BC₃²²⁺ as a rhombus, lowest π state: a lower bound from the local energy of a combination of Slater functions

An electron moves around these fixed nuclei, with positions (x, y, z) in bohr:
  1: charge 5 at (1.75, 0, 0)
  2: charge 6 at (−1.39, 0, 0)
  3: charge 6 at (0.18, 0.9, 0)
  4: charge 6 at (0.18, −0.9, 0)
E is the lowest level that is odd in z. In atomic units, without the constant repulsion between the nuclei, H = −∇²/2 + V, where V is the sum over the nuclei of −(charge)/(distance from the nucleus). The lowest such state is χ = z times a positive function, as it has no nodes beyond those that its symmetry forces. Since ∇²χ = 0, ∇²(χf) = χΔf, where Δf = ∇²f + 2∇χ·∇f/χ.
A variational calculation with many Gaussians gives E ≈ −14.33 (computed). The task is to prove a lower bound without a basis set.

Terms that are alike share a coefficient, and are written as sums:
  Σ is over all the nuclei
  Σ_A is over nucleus 1
  Σ_K is over the pairs (1, 3) and (1, 4), 1.8 apart
  Σ_L is over the pairs (2, 3) and (2, 4), 1.8 apart
  Σ_M is over the pair (3, 4), 1.8 apart
Inside a sum, a is the electron's distance from the first nucleus and b from the second. So |∇a| = 1 and Δa = 4/a, and c = ∇a·∇b is the cosine of the angle between the directions to the two nuclei. Also r² = x² + y² + z².

For a positive function P, which may have cusps but no kink across a surface, the local energy of φ = χP is
  W = Hφ/φ = V − ΔP/(2P).
For any state ψ of this symmetry, integration by parts gives ⟨ψ|H − W|ψ⟩ = ∫|∇ψ − ψ∇φ/φ|²/2 ≥ 0, so E ≥ inf W (Barta's inequality). If P is a linear combination of fixed functions, W ≥ a given bound is one linear constraint on the coefficients for each point, so the best bound comes from linear programs, and needs no integrals. Only a few constraints are active. Adding a multiple of f to P changes W at the rate ((V − W)f − Δf/2)/P. The sum of these rates, weighted by the active constraints' Lagrange multipliers, is the rate at which the best bound starts to change, so it gives the coefficient's sign. The exception is an f that outgrows P far away, as a negative coefficient would then make P negative. Limits are for ε → 0⁺. Where W diverges, the constraint is that its leading coefficient is not negative, and the rates are those of that coefficient. The rates use the printed coefficients. Multipliers and optimized values are only computed. The multipliers add up to 1, apart from those where W diverges, and negligible ones are left out. “Proved” means that P > 0 and W ≥ the bound were verified for all configurations by interval arithmetic on boxes, with 1/r as a coordinate far away, and with each pole bounded through its coefficient. Proved bounds are rounded down, and the gaps and their percentages come from the bounds and E as printed.

Far away, W tends to −k²/2 if P falls off as exp(−kr), so the bound can only approach E if k ≤ √(−2E) ≈ 5.35. Start with equal orbitals on all the nuclei, P = Σ(exp(−4.8a)). At a nucleus, W has a pole with coefficient 9.6/P minus the charge. For one nucleus of each kind:
  nucleus 1: P ≈ 1.000, coefficient 4.600
  nucleus 2: P ≈ 1.000, coefficient 3.600
  nucleus 3: P ≈ 1.001, coefficient 3.590
No pole is negative, and E ≥ −22 is proved, which leaves a gap of 7.7 to the computed E. W is lowest at (−0.3, 0, 0), 1.0 from nuclei 3 and 4, which is constraint (1).

Each new term comes from a scan of simple ones, with exponents and constants sized from the variational calculation. Every candidate in turn is added, with all the coefficients roughly optimized, and is set aside if that fails or makes them very large. One of the rest is picked by how close its bound comes to the computed E, with a penalty for a long formula. The other candidates shown are sampled afterwards, favouring those that gain, but leaving out any that beat it or nearly tie. Pairs of the candidates shown are tried too, though some may be skipped. A pair is kept only if it looks clearly better than those tried that include the term picked and have no tiny coefficient. These tries are reported only when they are adopted.

Round 1. About 110 candidates are tried for a term βf, including these:
  f = Σ_K((a² − b²) exp(−6a)), Δf = Σ_K((−48a + 24b²/a + 36a² − 36b² + 24bc) exp(−6a)).
  f = Σ_A(a exp(−4.8a)), Δf = Σ_A((4/a − 28.8 + 23.04a) exp(−4.8a)). It outgrows P far away, so β ≥ 0.
  f = Σ_M(exp(−2.4a − 2.4b)), Δf = Σ_M((−9.6/a − 9.6/b + 11.52(1 + c)) exp(−2.4a − 2.4b)).
  f = Σ_M((a − b) exp(−4.8a) + (b − a) exp(−4.8b)), Δf = Σ_M((4/a − 19.2(a − b)/a − 4/b + 9.6(c − 1) + 23.04(a − b)) exp(−4.8a) + (−4/a + 4/b − 19.2(b − a)/b + 9.6(c − 1) + 23.04(b − a)) exp(−4.8b)).
  f = exp(−4.8√(2 + r²)), Δf = (23.04r²/(2 + r²) + 4.8r²/((2 + r²)√(2 + r²)) − 24/√(2 + r²)) exp(−4.8√(2 + r²)).
  f = Σ_M((a + b) exp(−2.4a − 2.4b)), Δf = Σ_M((4/a − 9.6(a + b)/a + 4/b − 9.6(a + b)/b − 9.6(1 + c) + 11.52(1 + c)(a + b)) exp(−2.4a − 2.4b)). It outgrows P far away, so β ≥ 0.
  f = Σ_K(b exp(−4.8a)), Δf = Σ_K((4/b − 19.2b/a + 23.04b − 9.6c) exp(−4.8a)). It outgrows P far away, so β ≥ 0.
With all the coefficients optimized again:
  f | rate at (1) | best β | bound
  Σ_K((a² − b²) exp(−6a)) | −0.0055 | no gain (meaning under about 1% of what is left to gain)
  Σ_A(a exp(−4.8a)) | −0.014 | no gain
  Σ_M(exp(−2.4a − 2.4b)) | 3.4 | 27 | −18.6
  Σ_M((a − b) exp(−4.8a) + (b − a) exp(−4.8b)) | 5.5 | 0.42 | −20.3
  exp(−4.8√(2 + r²)) | 0.48 | 360 | −17.6
  Σ_M((a + b) exp(−2.4a − 2.4b)) | 6.2 | 9.6 | −18.1
  Σ_K(b exp(−4.8a)) | −0.023 | no gain
Keep exp(−4.8√(2 + r²)), so that P = Σ(exp(−4.8a)) + β exp(−4.8√(2 + r²)).
With β = 300, E ≥ −17.7 is proved, which leaves a gap of 3.4.

Round 2. About 110 candidates are tried for a term γf, including these:
  f = z² exp(−6√(0.5 + r²)), Δf = (6 + 36r²z²/(0.5 + r²) + 6r²z²/((0.5 + r²)√(0.5 + r²)) − 54z²/√(0.5 + r²)) exp(−6√(0.5 + r²)).
  f = Σ_K((a − b)² exp(−2.4a − 2.4b)), Δf = Σ_K((8(a − b)/a − 9.6(a − b)²/a − 8(a − b)/b − 9.6(a − b)²/b + 4(1 − c) + 11.52(1 + c)(a − b)²) exp(−2.4a − 2.4b)).
  f = Σ_L(exp(−4.8b)/(1 + a)), Δf = Σ_L((−19.2/(b(1 + a)) + 23.04/(1 + a) − 4/(a(1 + a)²) + 9.6c/(1 + a)² + 2/(1 + a)³) exp(−4.8b)).
  f = Σ_K(exp(−4.8a − 2.4b)), Δf = Σ_K((−19.2/a − 9.6/b + 5.76(5 + 4c)) exp(−4.8a − 2.4b)).
  f = Σ_K((a − b) exp(−4.8a)), Δf = Σ_K((4/a − 19.2(a − b)/a − 4/b + 9.6(c − 1) + 23.04(a − b)) exp(−4.8a)).
  f = Σ_M(b² exp(−4.8a) + a² exp(−4.8b)), Δf = Σ_M((10 − 19.2b²/a + 23.04b² − 19.2bc) exp(−4.8a) + (10 − 19.2a²/b + 23.04a² − 19.2ac) exp(−4.8b)). It outgrows P far away, so γ ≥ 0.
With all the coefficients optimized again:
  f | best γ | bound
  z² exp(−6√(0.5 + r²)) | −110 | −16.9
  Σ_K((a − b)² exp(−2.4a − 2.4b)) | −0.56 | −17.4
  Σ_L(exp(−4.8b)/(1 + a)) | no gain
  Σ_K(exp(−4.8a − 2.4b)) | 3.5 | −17.0
  Σ_K((a − b) exp(−4.8a)) | 0.22 | −17.1
  Σ_M(b² exp(−4.8a) + a² exp(−4.8b)) | no gain
Keep z² exp(−6√(0.5 + r²)), so that P = Σ(exp(−4.8a)) + β exp(−4.8√(2 + r²)) + γz² exp(−6√(0.5 + r²)).
With γ = −100 and β = 520, E ≥ −17 is proved, which leaves a gap of 2.7.

Round 3. So far k = 4.8. Try other values in P = Σ(exp(−ka)) + β exp(−k√(2 + r²)) + γz² exp(−6√(0.5 + r²)), optimizing the coefficients for each:
  k = 3.8: −16.41
  k = 4.2: −16.50
  k = 4.6: −16.75
  k = 4.8: −16.95
  k = 5: −17.18
  k = 5.3: −17.63
Keep k = 3.8, so that P = Σ(exp(−3.8a)) + β exp(−3.8√(2 + r²)) + γz² exp(−6√(0.5 + r²)).
With γ = −40 and β = 60, E ≥ −16.5 is proved, which leaves a gap of 2.2.
At the optimum, the active constraints are:
  (1) (1.02, 0.44, 0), 0.85 from nucleus 1: multiplier 0.72
  (2) (0.18, 0.58, 0), 0.32 from nucleus 3: multiplier 0.17
  (3) (0, 0, 0.6), 1.1 from nuclei 3 and 4: multiplier 0.11

Round 4. About 110 candidates are tried for a term δf, including these:
  f = Σ_M((a + b) exp(−1.9a − 1.9b)), Δf = Σ_M((4/a − 7.6(a + b)/a + 4/b − 7.6(a + b)/b − 7.6(1 + c) + 7.22(1 + c)(a + b)) exp(−1.9a − 1.9b)). It outgrows P far away, so δ ≥ 0.
  f = Σ_L(exp(−1.9a − 1.9b)/(a + b)), Δf = Σ_L((−7.6/(a(a + b)) − 7.6/(b(a + b)) + 7.22(1 + c)/(a + b) − 4/(a(a + b)²) − 4/(b(a + b)²) + 7.6(1 + c)/(a + b)² + 4(1 + c)/(a + b)³) exp(−1.9a − 1.9b)).
  f = z² exp(−3.8√(2 + r²))/(2 + r²), Δf = (6/(2 + r²) − 34.2z²/((2 + r²)√(2 + r²)) − 18z²/(2 + r²)² + 14.44r²z²/(2 + r²)² + 19r²z²/((2 + r²)²√(2 + r²)) + 8r²z²/(2 + r²)³) exp(−3.8√(2 + r²)).
  f = Σ_K(exp(−1.9a − 3.8b)), Δf = Σ_K((−7.6/a − 15.2/b + 3.61(5 + 4c)) exp(−1.9a − 3.8b)).
  f = x² exp(−3.8√(2 + r²))/(2 + r²), Δf = (2/(2 + r²) − 34.2x²/((2 + r²)√(2 + r²)) − 18x²/(2 + r²)² + 14.44r²x²/(2 + r²)² + 19r²x²/((2 + r²)²√(2 + r²)) + 8r²x²/(2 + r²)³) exp(−3.8√(2 + r²)).
  f = Σ_K(exp(−3.04a − 0.76b)), Δf = Σ_K((−12.16/a − 3.04/b + 0.5776(17 + 8c)) exp(−3.04a − 0.76b)).
With all the coefficients optimized again:
  f | rates at (1), (2), (3) | weighted sum | best δ | bound
  Σ_M((a + b) exp(−1.9a − 1.9b)) | 0.13, −0.34, 0.63 | 0.11 | 1.2 | −16.31
  Σ_L(exp(−1.9a − 1.9b)/(a + b)) | −0.019, 0.00041, 0.010 | −0.013 | no gain
  z² exp(−3.8√(2 + r²))/(2 + r²) | −0.0075, −0.0077, 0.0090 | −0.0057 | −59 | −16.09
  Σ_K(exp(−1.9a − 3.8b)) | 0.33, 0.16, −0.022 | 0.26 | 1.8 | −16.18
  x² exp(−3.8√(2 + r²))/(2 + r²) | 0.011, −0.0026, −0.0080 | 0.0066 | 44 | −16.18
  Σ_K(exp(−3.04a − 0.76b)) | 1.3, −0.15, −0.044 | 0.91 | 0.45 | −16.25
Keep z² exp(−3.8√(2 + r²))/(2 + r²), so that P = Σ(exp(−3.8a)) + β exp(−3.8√(2 + r²)) + γz² exp(−6√(0.5 + r²)) + δz² exp(−3.8√(2 + r²))/(2 + r²).
With δ = −59, γ = −24 and β = 55.1, E ≥ −16.11 is proved, which leaves a gap of 1.8.

So far, P = Σ(exp(−3.8a)) + 55.1 exp(−3.8√(2 + r²)) − 24z² exp(−6√(0.5 + r²)) − 59z² exp(−3.8√(2 + r²))/(2 + r²)
gives E ≥ −16.11. The gap is 12% of the binding energy, −E.

The search went further. Those steps are left out, as each gained little or was not proved, but they did lead to a better bound. The best one proved is E ≥ −15.95, which leaves a gap of 1.6, and comes from
  P = Σ(exp(−3.8a)) + 45 exp(−3.8√(2 + r²)) − 20z² exp(−6√(0.5 + r²)) − 40z² exp(−3.8√(2 + r²))/(2 + r²) + 0.15 Σ_K((a − b) exp(−3.8a)).